Casimir inequalities for the spin-(½, 3/2) Heisenberg dimerized J₁–J₂ chain

Each cell n ∈ ℤ has spins aₙ and bₙ of lengths ½ and 3/2 (ħ = 1), and

H = Σₙ [4 aₙ·bₙ + 3 bₙ·aₙ₊₁ + 6 (aₙ·aₙ₊₁ + bₙ·bₙ₊₁)].

Bound the ground-state energy per cell, e, in exact rationals by adding angular momenta.

Bounds and percentage ranges are rounded outwards (lower ends down, upper ends up), but a fraction's decimal after ≈ is rounded to the nearest. The gap and percentages come from the printed bounds.

Averaged over n, let x = ⟨aₙ·bₙ⟩, y = ⟨bₙ·aₙ₊₁⟩, z = ⟨aₙ·aₙ₊₁⟩ and u = ⟨bₙ·bₙ₊₁⟩, so that e = 4x + 3y + 6z + 6u. A block here is two groups of spins, with one coupling inside each and one between them. The pairs in a group of total length A add up to [A(A + 1) − Σs(s + 1)]/2, and groups of lengths A ≥ B have a scalar product in [−B(A + 1), AB]. A block's lowest level is a linear inequality on the means, and a linear program combines these.

Single bonds give x ≥ −5/4, y ≥ −5/4, z ≥ −3/4 and u ≥ −15/4, so e ≥ −5 − 15/4 − 9/2 − 45/2 = −143/4 = −35.75.

Blocks of three spins:
- With b₁ + a₂ of length 1 or 2, 4 a₁·(b₁ + a₂) + b₁·a₂ is at least −4 − 5/4 = −21/4 or −6 + 3/4 = −21/4, so 4x + y + 4z ≥ −21/4 (the last optimum had −37/4).
- With a₁ + a₂ of length 0 or 1, 2 b₁·(a₁ + a₂) + 5 a₁·a₂ is at least 0 − 15/4 = −15/4 or −5 + 5/4 = −15/4, so 2x + 2y + 5z ≥ −15/4 (was −35/4).
- (b₁ + a₂ + b₂)² ≥ 3/4 (spin ½ or more) puts its three pairs' sum at or above (3/4 − 2×15/4 − 3/4)/2, so x + y + u ≥ −15/4 (was −25/4).
- b₂·(b₁ + b₃) ≥ −3/2×(3 + 1), so u ≥ −3 (was −15/4).
Then e = (1/3)(4x + y + 4z) + (14/15)(2x + 2y + 5z) + (4/5)(x + y + u) + (26/5)u ≥ −7/4 − 7/2 − 3 − 78/5 = −477/20 = −23.85. An optimal point is x = −9/10, y = 3/20, z = −9/20, u = −3.

Blocks of four spins:
- With b₁ + a₂ of length 1 or 2, 2 (a₁ + b₂)·(b₁ + a₂) + 3 b₁·a₂ is at least −6 − 15/4 = −39/4 or −12 + 9/4 = −39/4, so 4x + 3y + 2z + 2u ≥ −39/4 (was −201/20).
- b₂·(b₁ + a₂ + b₃) ≥ −3/2×(7/2 + 1), so x + 2u ≥ −27/4 (was −69/10).
Then e = (12/11)(2x + 2y + 5z) + (3/11)(4x + 3y + 2z + 2u) + (8/11)(x + 2u) + 4u ≥ −45/11 − 117/44 − 54/11 − 12 = −1041/44 ≈ −23.6591. An optimal point is x = −3/4, y = 3/44, z = −21/44, u = −3. Such blocks of five or six gain nothing in x, y, z and u alone.

Bring in the uncoupled p = ⟨aₙ·bₙ₊₁⟩ and q = ⟨bₙ·bₙ₊₂⟩, which must cancel in the end:
- With a₁ + b₁ + b₂ of length ½, 3/2, 5/2 or 7/2, 3 a₂·(a₁ + b₁ + b₂) + a₁·b₁ + a₁·b₂ + b₁·b₂ is at least −9/4 − 15/4 = −6, −15/4 − 9/4 = −6, −21/4 + 1/4 = −5 or −27/4 + 15/4 = −3, so 4x + 3y + 3z + u + p ≥ −6.
- With b₁ + a₂ + b₃ of length ½, 3/2, 5/2 or 7/2, 7 b₂·(b₁ + a₂ + b₃) + 3 (b₁·a₂ + b₁·b₃ + a₂·b₃) is at least −35/4 − 45/4 = −20, −105/4 − 27/4 = −33, −147/4 + 3/4 = −36 or −189/4 + 45/4 = −36, so 7x + 3y + 14u + 3p + 3q ≥ −36.
- With b₁ + a₂ of length 1 or 2, −4 b₃·(b₁ + a₂) + 3 b₁·a₂ is at least −6 − 15/4 = −39/4 or −12 + 9/4 = −39/4, so 3y − 4p − 4q ≥ −39/4.
- a₂·(a₁ + a₃) ≥ −½×(1 + 1), so z ≥ −1/2.
- a₁·b₂ ≤ ½×3/2, so p ≤ 3/4.
Then e = (2/7)(4x + 3y + 3z + u + p) + (20/49)(7x + 3y + 14u + 3p + 3q) + (15/49)(3y − 4p − 4q) + (36/7)z − (2/7)p ≥ −12/7 − 720/49 − 585/196 − 18/7 − 3/14 = −621/28 ≈ −22.1786. An optimal point is x = −33/56, y = −1/28, z = −1/2, u = −39/14, p = 3/4, q = 93/56.

Bring in the uncoupled r = ⟨aₙ·aₙ₊₂⟩, which must cancel in the end:
- With a₁ + b₂ + a₃ of length ½, 3/2 or 5/2, 5 a₂·(a₁ + b₂ + a₃) + a₁·b₂ + a₁·a₃ + b₂·a₃ is at least −15/4 − 9/4 = −6, −25/4 − 3/4 = −7 or −35/4 + 7/4 = −7, so 5x + y + 10z + p + r ≥ −7.
- With a₂ + a₃ of length 0 or 1, 2 (a₂ + a₃)·(a₁ + b₂ + a₄) + 7 a₂·a₃ is at least 0 − 21/4 = −21/4 or −7 + 7/4 = −21/4, so 2x + 2y + 11z + 4r ≥ −21/4.
- With b₂ + a₃ of length 1 or 2, −4 a₁·(b₂ + a₃) + b₂·a₃ is at least −2 − 5/4 = −13/4 or −4 + 3/4 = −13/4, so y − 4p − 4r ≥ −13/4.
- a₁·a₃ ≤ ½×½, so r ≤ 1/4.
Then e = (1/15)(5x + y + 10z + p + r) + (1/3)(2x + 2y + 11z + 4r) + (3/7)(7x + 3y + 14u + 3p + 3q) + (9/28)(3y − 4p − 4q) + (1/60)(y − 4p − 4r) + (5/3)z − (4/3)r ≥ −7/15 − 7/4 − 108/7 − 351/112 − 13/240 − 5/6 − 1/3 = −22. An optimal point is x = −5/8, y = 1/4, z = −1/2, u = −23/8, p = 5/8, q = 2, r = 1/4.

All two-group blocks of up to six among seven consecutive spins (ordered a₁, b₁, a₂, …), with 12 unknowns, give e ≥ −4299/196 ≈ −21.9337 from 8 inequalities, a separate certificate that is not printed. The uncoupled p, q and r were picked with hindsight, by trying subsets of the means in this program's certificate.

From above, take products of blocks in which two groups at full length are coupled to their least total spin. The projection theorem gives the moments, and a bond between blocks has their product. Periods of 1, 2, 3 and 4 cells were searched.
- Single spins, repeated every two cells: point a₁, b₂ up and b₁, a₂ down. Then x = −3/4, y = 3/4, z = −1/4 and u = −9/4, so e ≤ −63/4 = −15.75.
- Pairs: nothing lower was found.
- Up to four spins, repeated every four cells: couple a₁ + b₂ + a₃ (spin 5/2) with a₂ to total spin 2, pointing up, so that, for example, ⟨a₂·b₂⟩ = −21/20, ⟨a₁·a₂⟩ = −7/20, ⟨bᶻ₂⟩ = 7/5, ⟨aᶻ₁⟩ = 7/15 and ⟨aᶻ₂⟩ = −1/3; couple b₃ + a₄ + b₅ (spin 7/2) with b₄ to total spin 2, pointing down, so that, for example, ⟨a₄·b₄⟩ = −27/28, ⟨b₃·b₄⟩ = −81/28, ⟨aᶻ₄⟩ = −3/7, ⟨bᶻ₃⟩ = −9/7 and ⟨bᶻ₄⟩ = 1. Then x = (−2×3/5 − 21/20 − 27/28)/4 = −45/56, y = (3/7 + 2×3/4 + 7/15)/4 = 503/840, z = (−2×7/20 − 2×1/5)/4 = −11/40 and u = (−2×9/5 − 2×81/28)/4 = −657/280, so e ≤ −4801/280 ≈ −17.1464.

Numerically, weighted clusters of 9 spins certify e ≥ −21.205 (0.6 s for the best cluster tried), and a matrix-product state of bond dimension 32 certifies e ≤ −20.304 (0.9 s). The gap between the rational bounds −4299/196 (from all two-group blocks) and −4801/280 is 4.79, about 24% of |e| ≈ 20.304. By the numerical bounds, the rational lower bound's own error is 15 to 35% of that gap.

The matrix-product state has x = −0.702, y = 0.498, z = −0.402, u = −2.763, p = 0.594, q = 1.806 and r = 0.174 (uncertified). Its excess over −22, which includes its own error, is the sum of each inequality's slack times its multiplier:

inequality | slack | multiplier | product
5x + y + 10z + p + r ≥ −7 | 0.736 | 1/15 | 0.049
2x + 2y + 11z + 4r ≥ −21/4 | 1.116 | 1/3 | 0.372
7x + 3y + 14u + 3p + 3q ≥ −36 | 1.098 | 3/7 | 0.471
3y − 4p − 4q ≥ −39/4 | 1.644 | 9/28 | 0.528
y − 4p − 4r ≥ −13/4 | 0.676 | 1/60 | 0.011
z ≥ −1/2 | 0.098 | 5/3 | 0.163
r ≤ 1/4 | 0.076 | 4/3 | 0.101

These products, from the rounded means, add up to 1.695.

With coupling J on the z and u bonds, e = 4x + 3y + Jz + Ju. Keep to coupled pairs. Other blocks then matter too:
- a₂·(b₁ + b₂) ≥ −½×(3 + 1), so x + y ≥ −2.
- With b₁ + b₂ of length 0, 1, 2 or 3, 6 a₂·(b₁ + b₂) + b₁·b₂ is at least 0 − 15/4 = −15/4, −6 − 11/4 = −35/4, −9 − 3/4 = −39/4 or −12 + 9/4 = −39/4, so 6x + 6y + u ≥ −39/4.
- With b₁ + b₂ of length 0, 1, 2 or 3, 4 a₂·(b₁ + b₂) + b₁·b₂ is at least 0 − 15/4 = −15/4, −4 − 11/4 = −27/4, −6 − 3/4 = −27/4 or −8 + 9/4 = −23/4, so 4x + 4y + u ≥ −27/4.

J | optimal x, y, z, u | e ≥
0 to 12/25 | −5/4, −3/4, 1/8, 9/4 | −29/4 + (19/8)J
12/25 to 12/17 | −5/4, −1/4, 0, −3/4 | −23/4 − (3/4)J
12/17 to 2 | −5/4, 9/44, −5/44, −113/44 | −193/44 − (59/22)J
2 to 15/2 | −3/4, 3/44, −21/44, −3 | −123/44 − (153/44)J
15/2 to 16 | −3/4, 1/8, −1/2, −3 | −21/8 − (7/2)J